Is the CCSD density matrix that of any state? NaBr at 4.3 Å, (6e, 7o)

The bond is stretched from 2.50 to 4.3 Å. H is the Coulomb Hamiltonian of 6 electrons in the 7 natural orbitals of a ¹A₁ CASSCF/def2-SVP solution, with 20 inner orbitals (11 a₁, 1 a₂, 4 b₁, 4 b₂) kept full. This finite model is defined by its integrals in double precision, and its lower bounds say nothing about the continuum.

Orbitals (C2v labels; outer means beyond the valence shells):
1 (b₁), 2 (b₂): Br 4pπ
3 (a₁): Br 4pσ
4 (a₁): outer Br dσ
5 (b₁), 6 (b₂): outer Br dπ
7 (a₁): outer Br dδ

The determinant Φ with occupations |2220000⟩ lies at −2733.9024 hartree. E is H's lowest singlet eigenvalue, in millihartree (mEh) from there, and −E will be called the correlation energy. Which positivity conditions do the CCSD moments break, and does that take the CCSD energy below E?

Energy bounds are rounded outwards (lower ones down, upper ones up), and the Hartree–Fock, MP2, CCSD and CCSD(T) energies towards E. The bounds' gaps, and the percentages that follow, come from the printed numbers.

⟨H⟩ is linear in the one- and two-electron density matrices (the moments), so its minimum under conditions that every state obeys is a lower bound, here certified in interval arithmetic. The minimizing moments are called the optimum. With annihilators a, occupations n = a†a and their total N, ⟨B†B⟩ ≥ 0 for any linear combination B of monomials aa (D), a†a† (Q) or a†a (G). For aaa (T1) or a†aa (T2), the three-electron terms cancel in ⟨B†B + BB†⟩ ≥ 0. The moments are spin-invariant, and obey the sum rules ⟨X(N − 6)⟩ = ⟨XS_z⟩ = 0 for X = 1 or a†a.

Full CI (142 ¹A₁ functions) gives a state Ψ with the leading weights |2220000⟩ 0.972, |1211100⟩ 0.0035, |2111010⟩ 0.0035, |2202000⟩ 0.0026, |1210101⟩ 0.0022, |2110011⟩ 0.0022. Ψ proves E ≤ −55.666 and is numerically exact, so a lower bound's gap to that is its own slack. MP2, CCSD (iterated from the CISD amplitudes) and CCSD(T) are floating-point values for the same H, on the restricted Hartree–Fock solution that Φ relaxes to. Its HOMO–LUMO gap is 1.09 hartree. In mEh from Φ, it lies at −0.011, MP2 at −47.814, CCSD at −55.579 and CCSD(T) at −55.590.

The CCSD moments are symmetrized matrix elements between its left (Λ) and right states. They obey the sum rules and give its energy, but since the two states differ, squares need not be positive. Like the optima, they are uncertified. In this selection, n with no arrow counts both spins, and S is an orbital's spin.
rounded mean of | Ψ | CCSD | DQG+T1+T2 | DQG
n₁, n₂ | 1.983 | 1.983 | 1.983 | 1.979
n₃ | 1.978 | 1.978 | 1.977 | 1.974
n₄ | 0.015 | 0.015 | 0.015 | 0.018
n₅, n₆ | 0.014 | 0.014 | 0.014 | 0.017
n₇ | 0.013 | 0.013 | 0.013 | 0.016
a†₄↑a†₄↓a₃↓a₃↑ | −0.051 | −0.051 | −0.051 | −0.060
a†₇↑a†₇↓a₁↓a₁↑ | −0.041 | −0.041 | −0.041 | −0.061
a†₅↑a†₅↓a₁↓a₁↑ | −0.040 | −0.040 | −0.040 | −0.051
S₃·S₄ | −0.005 | −0.005 | −0.005 | −0.005

An eigenvalue is the least value of a condition's mean square over B with coefficients of norm 1. For the CCSD moments:
condition | eigenvalue | its operator B
D | −0.00001 | 0.68 a₆↓a₄↑ + 0.68 a₆↑a₄↓ − 0.21 a₇↓a₆↑ − 0.21 a₇↑a₆↓ + …
Q | above −10⁻⁵ | –
G | −0.00001 | 0.75 a†₃↑a₄↓ − 0.47 a†₁↑a₅↓ + 0.47 a†₂↑a₆↓ + …
T1 | above −10⁻⁵ | –
T2 | above −10⁻⁵ | –

CCSD violates D, for example on orbitals 1 [Br 4pπ], 3 [Br 4pσ], 4 [outer Br dσ] and 5 [outer Br dπ]. Take B₁ = a₃↑a₁↑ and B₂ = a₅↑a₄↑.
rounded mean of | Ψ | CCSD
B₁†B₁ = n₁↑n₃↑ | 0.981784 | 0.981808
B₂†B₂ = n₄↑n₅↑ | 0.001112 | 0.001050
B₁†B₂ = a†₁↑a†₃↑a₅↑a₄↑ | 0.032432 | 0.032288
In the last column the cross term's size exceeds the Cauchy–Schwarz limit √(0.981808×0.001050) = 0.032108. For B = B₁ − 29B₂, ⟨B†B⟩ = 0.981808 + 841×0.001050 − 58×0.032288 = −0.007846, against 0.035920 in Ψ.

CCSD violates Q, for example on orbitals 1, 2 [Br 4pπ] and 5, 6 [outer Br dπ]. Take B₁ = a†₅↑a†₆↑ and B₂ = a†₁↑a†₂↑.
rounded mean of | Ψ | CCSD
B₁†B₁ = (1−n₅↑)(1−n₆↑) = 1 − n₅↑ − n₆↑ + n₅↑n₆↑ | 0.986471 | 0.986512
B₂†B₂ = (1−n₁↑)(1−n₂↑) = 1 − n₁↑ − n₂↑ + n₁↑n₂↑ | 0.000417 | 0.000344
B₁†B₂ = a₆↑a₅↑a†₁↑a†₂↑ = a†₁↑a†₂↑a₆↑a₅↑ | 0.018611 | 0.018520
In the last column the cross term's size exceeds the Cauchy–Schwarz limit √(0.986512×0.000344) = 0.018422. For B = B₁ − 50B₂, ⟨B†B⟩ = 0.986512 + 2500×0.000344 − 100×0.018520 = −0.005488, against 0.167871 in Ψ.

CCSD violates G, for example on orbitals 1, 2 [Br 4pπ] and 5, 6 [outer Br dπ]. Take B₁ = a†₅↑a₂↓, B₂ = a†₆↑a₁↓ and B₃ = a†₁↑a₆↓.
rounded mean of | Ψ | CCSD
B₁†B₁ = n₂↓(1−n₅↑) = n₂↓ − n₂↓n₅↑ | 0.985269 | 0.985299
B₂†B₂ = n₁↓(1−n₆↑) = n₁↓ − n₁↓n₆↑ | 0.985269 | 0.985299
B₃†B₃ = (1−n₁↑)n₆↓ = n₆↓ − n₁↑n₆↓ | 0.000733 | 0.000669
B₁†B₂ = a†₂↓a₅↑a†₆↑a₁↓ = −a†₂↓a†₆↑a₅↑a₁↓ | −0.000250 | −0.000254
B₁†B₃ = a†₂↓a₅↑a†₁↑a₆↓ = −a†₁↑a†₂↓a₆↓a₅↑ | −0.025362 | −0.025266
B₂†B₃ = a†₁↓a₆↑a†₁↑a₆↓ = −a†₁↑a†₁↓a₆↓a₆↑ | 0.005043 | 0.005030
For B = 4B₁ − B₂ + 156B₃, the last column gives ⟨B†B⟩ = 16×0.985299 + 0.985299 + 24336×0.000669 + 8×0.000254 − 1248×0.025266 − 312×0.005030 = −0.068429, against 1.364669 in Ψ.

The lower bounds L are:
conditions | L | gap over −E | seconds
DQ | −271.725 | 388% | 0.05
DQG | −65.311 | 17% | 0.09
DQG+T1 | −57.593 | 3.5% | 0.2
DQG+T1+T2 | −55.751 | 0.15% | 0.8
Each comes with an identity ⟨H⟩ − L = a sum of squares, which holds for any moments that obey the sum rules. Split by condition, the certificates found give, in mEh:
certificate | moments | D | Q | G | T1 | T2 | rounding | ⟨H⟩ − L
DQ | Ψ | 166.532 | 49.526 | – | – | – | 0.001 | 216.059
DQ | CCSD | 166.653 | 49.494 | – | – | – | −0.001 | 216.146
DQG | Ψ | 4.167 | 0.262 | 5.215 | – | – | 0.001 | 9.645
DQG | CCSD | 4.163 | 0.260 | 5.310 | – | – | −0.001 | 9.732
DQG+T1 | Ψ | 0.020 | 0.066 | 0.420 | 1.421 | – | 0.000 | 1.927
DQG+T1 | CCSD | 0.017 | 0.072 | 0.610 | 1.314 | – | 0.001 | 2.014
DQG+T1+T2 | Ψ | 0.000 | 0.000 | 0.037 | 0.003 | 0.044 | 0.001 | 0.085
DQG+T1+T2 | CCSD | 0.000 | 0.000 | 0.074 | 0.000 | 0.099 | −0.001 | 0.172

CCSD is at least 0.087 mEh above E (about 0.16% of −E), although no state has its moments. CCSD(T) is at least 0.076 mEh above E (about 0.14% of −E). MP2 is at least 7.852 mEh above E (about 14% of −E).